Exactly solvable pieces for the SU(3) Heisenberg model on a modulated face-centred cubic lattice, J = (1/4, 1)

SU(3) spins, each with three colours, sit on an infinite face-centred cubic lattice with a periodic pattern of couplings. Its 3D cell has four sites (A1 to A4), and A2(0,1,0) is A2 shifted by (0,1,0) cells. Each cell's 24 bonds form two symmetry classes:
class 1, J₁ = 1/4: A1–A2, A1–A2(0,1,0), A1–A3, A1–A3(1,0,0), A1–A4(1,0,0), A1–A4(1,0,−1), A2–A3, A2–A3(0,0,1), A2–A4(0,−1,0), A2–A4(1,−1,0), A3–A4(0,0,−1), A3–A4(0,−1,−1) (making a connected net)
class 2, J₂ = 1: A1–A2(0,0,−1), A1–A2(0,1,−1), A1–A3(0,1,0), A1–A3(1,1,0), A1–A4, A1–A4(0,0,−1), A2–A3(1,0,0), A2–A3(1,0,1), A2–A4, A2–A4(1,0,0), A3–A4, A3–A4(0,−1,0) (making a connected net)
H = Σ J Pᵢⱼ counts each bond once, and Pᵢⱼ swaps two sites' colours. Bound the ground-state energy per site, e.

Decimal bounds are rounded outwards (lower ones down, upper ones up). Gaps and percentages come from the printed numbers.

Let pₖ be the mean of ⟨P⟩ over class k. The classes have 3 and 3 bonds per site, so e = (3/4)p₁ + 3p₂. An operator inequality on a small piece, averaged over its symmetry copies, constrains p₁ and p₂ in any state. Minimizing e under such constraints gives a lower bound. A piece's sites are numbered as listed. The sum C of all swaps within a set equals Σ (column − row) over the boxes of its Young diagram, which has at most three rows, and subsets' diagrams combine by the Littlewood–Richardson rule. Diagrams are given by row lengths, in the order of the C terms.

Single bonds allow −1 ≤ p₁, p₂ ≤ 1, so e ≥ −15/4, with the optimum p = (−1, −1).

Stars.
(a) On the six-arm star {A1, A4, A2(0,0,−1), A3(0,1,0), A4(0,0,−1), A2(0,1,−1), A3(1,1,0)}, P₁₂+P₁₃+P₁₄+P₁₅+P₁₆+P₁₇ = C(1…7) − C(2…7) has minimum −2, at [3,3,1] [3,3] (C = 1, 3), [4,2,1] [4,2] (C = 3, 5) and [5,1,1] [5,1] (C = 7, 9), and next −1. Its six bonds of class 2 give 6p₂ ≥ −2, which the last optimum's −6 violates.
(b) On the twelve-arm star {A1, A2, A3, A4, A2(0,1,0), A2(0,0,−1), A3(1,0,0), A3(0,1,0), A4(1,0,0), A4(0,0,−1), A2(0,1,−1), A3(1,1,0), A4(1,0,−1)}, P₁₂+P₁₃+P₁₄+P₁₅+P₁₆+P₁₇+P₁₈+P₁₉+P₁,₁₀+P₁,₁₁+P₁,₁₂+P₁,₁₃ = C(1…13) − C(2…13) has minimum −2, at [6,6,1] [6,6] (C = 22, 24), [7,5,1] [7,5] (C = 24, 26), [8,4,1] [8,4] (C = 28, 30) and others, and next −1. Its six class-1 and six class-2 bonds give 6p₁ + 6p₂ ≥ −2, which the last optimum's −12 violates.
By (a) and (b), e = (3/8)(6p₂) + (1/8)(6p₁ + 6p₂) ≥ −3/4 − 1/4 = −1, now at p = (0, −1/3).

Simplices.
(c) On the tetrahedron {A1, A3, A2(0,0,−1), A4(0,0,−1)}, P₁₂+P₁₃+P₁₄+P₂₃+P₂₄+P₃₄ = C(1…4) has minimum −2, at [2,1,1], and next 0, at [2,2]. Its bonds 1–2, 2–3, 2–4 (class 1) and 1–3, 1–4, 3–4 (class 2) give 3p₁ + 3p₂ ≥ −2, which the last optimum's −1 satisfies.
They gain nothing, as p = (0, −1/3) still satisfies all 5 inequalities kept for these pieces. The others aren't listed here.

Complete multipartite pieces.
(d) On the square {A1, A2, A4, A3(1,0,0)} (opposite corners first), P₁₃+P₁₄+P₂₃+P₂₄ = C(1…4) − C(3,4) − C(1,2) has minimum −2, at [2,1,1] [2] [1,1] (C = −2, 1, −1) and [2,2] [2] [2] (C = 0, 1, 1), up to swapping like groups of sites, and next 0, for example at [2,1,1] [1,1] [1,1] (C = −2, −1, −1). Its bonds 1–4 (class 1) and 1–3, 2–3, 2–4 (class 2) give p₁ + 3p₂ ≥ −2, which the last optimum's −1 satisfies.
They gain nothing, as p = (0, −1/3) still satisfies all 7 inequalities kept for these pieces. The others aren't listed here.

Pieces with weighted inner bonds gain nothing, as p = (0, −1/3) still satisfies all 109 inequalities kept for these pieces, which aren't listed here.

Trial states give upper bounds.
A group of n sites, antisymmetrized in n colours, has P = −1 inside. Between groups of n and m sites with s colours in common, ⟨P⟩ = s/(nm).
Colour {A1, A2(0,0,−1), A4(0,0,−1)} with 1,2,3, {A2, A3(1,0,0), A4(1,0,0)} with 1,2,3, {A1(0,0,1), A4(0,0,1), A3(0,1,1)} with 1,2,3 and {A2(0,0,1), A1(0,−1,2), A3(1,0,2)} with 1,2,3, and repeat by (1,0,0), (0,1,0) and (0,0,3). Then p₁ = 1/3 and p₂ = (12 × (−1) + 24 × 1/3)/36 = −1/9, so e ≤ −1/12 < −0.0833.
Random colours have e = 5/4, and the trial state gains 4/3 on that.

Each row keeps the pieces above it, except in the last column. Gaps run from the exact fractions above to the −1/12 of the trial state, relative to that gain.
pieces added | inequalities kept for these pieces (the strongest for each left side) | e ≥ | gap | e ≥ from these and single bonds
single bonds | 4 | −3.7500 | 275% | −3.7500
stars | 7 | −1.0000 | 69% | −1.0000
simplices | 5 | −1.0000 | 69% | −2.7500
complete multipartite pieces | 7 | −1.0000 | 69% | −2.2500
pieces with weighted inner bonds | 109 | −1.0000 | 69% | −1.0625
The last column also rests on:
  10p₁ + 12p₂ ≥ −6, from weights 4 (1–2), 2 (1–3, 1–4, 1–5, 1–6, 2–3, 2–4, 2–5, 2–6) and 1 (3–4, 5–6) on the 6-site piece {A1, A4, A2, A3, A2(0,1,0), A3(0,1,0)}
  3p₁ + 18p₂ ≥ −6, from weights 3 (1–2, 1–3, 1–4, 1–5, 1–6, 1–7) and 1 (5–6, 5–7, 6–7) on the 7-site piece {A1, A4, A2(0,0,−1), A3(1,1,0), A3(0,1,0), A4(0,0,−1), A2(0,1,−1)}
  for simplices, e = (9/4)p₂ + (1/4)(3p₁ + 3p₂) ≥ −9/4 − 1/2 = −11/4
  for complete multipartite pieces, e = (3/4)p₂ + (3/4)(p₁ + 3p₂) ≥ −3/4 − 3/2 = −9/4
  for pieces with weighted inner bonds, e = (1/32)(10p₁ + 12p₂) + (7/48)(3p₁ + 18p₂) ≥ −3/16 − 7/8 = −17/16
Of the inequalities kept in all rows together, 122 aren't printed above, as no bound in the table needs them.

So −1.0000 ≤ e ≤ −0.0833. The trial state leaves slack 4/3 in (a) and 10/3 in (b). Multiplied by 3/8 and 1/8, that is 55% and 45% of the gap of 11/12. With e ≤ −1/12, single bonds and the lettered inequalities force p₁ ≥ −0.408; −0.334 ≤ p₂ ≤ 0.075.

With unweighted pieces alone, the bound depends on the number of colours as follows:
colours | inequalities that decide | e ≥
2 | p₁ + 2p₂ ≥ 0 (triangle); 3p₂ ≥ 0 (triangle) | 0
3 | 6p₂ ≥ −2 (six-arm star); 6p₁ + 6p₂ ≥ −2 (twelve-arm star) | −1
4 | 6p₂ ≥ −3 (six-arm star); 6p₁ + 6p₂ ≥ −3 (twelve-arm star) | −3/2
5 | 6p₂ ≥ −4 (six-arm star); 6p₁ + 6p₂ ≥ −4 (twelve-arm star) | −2
6 | 6p₂ ≥ −5 (six-arm star); 6p₁ + 6p₂ ≥ −5 (twelve-arm star) | −5/2
8 | p₂ ≥ −1 (bond); 6p₁ + 6p₂ ≥ −7 (twelve-arm star) | −25/8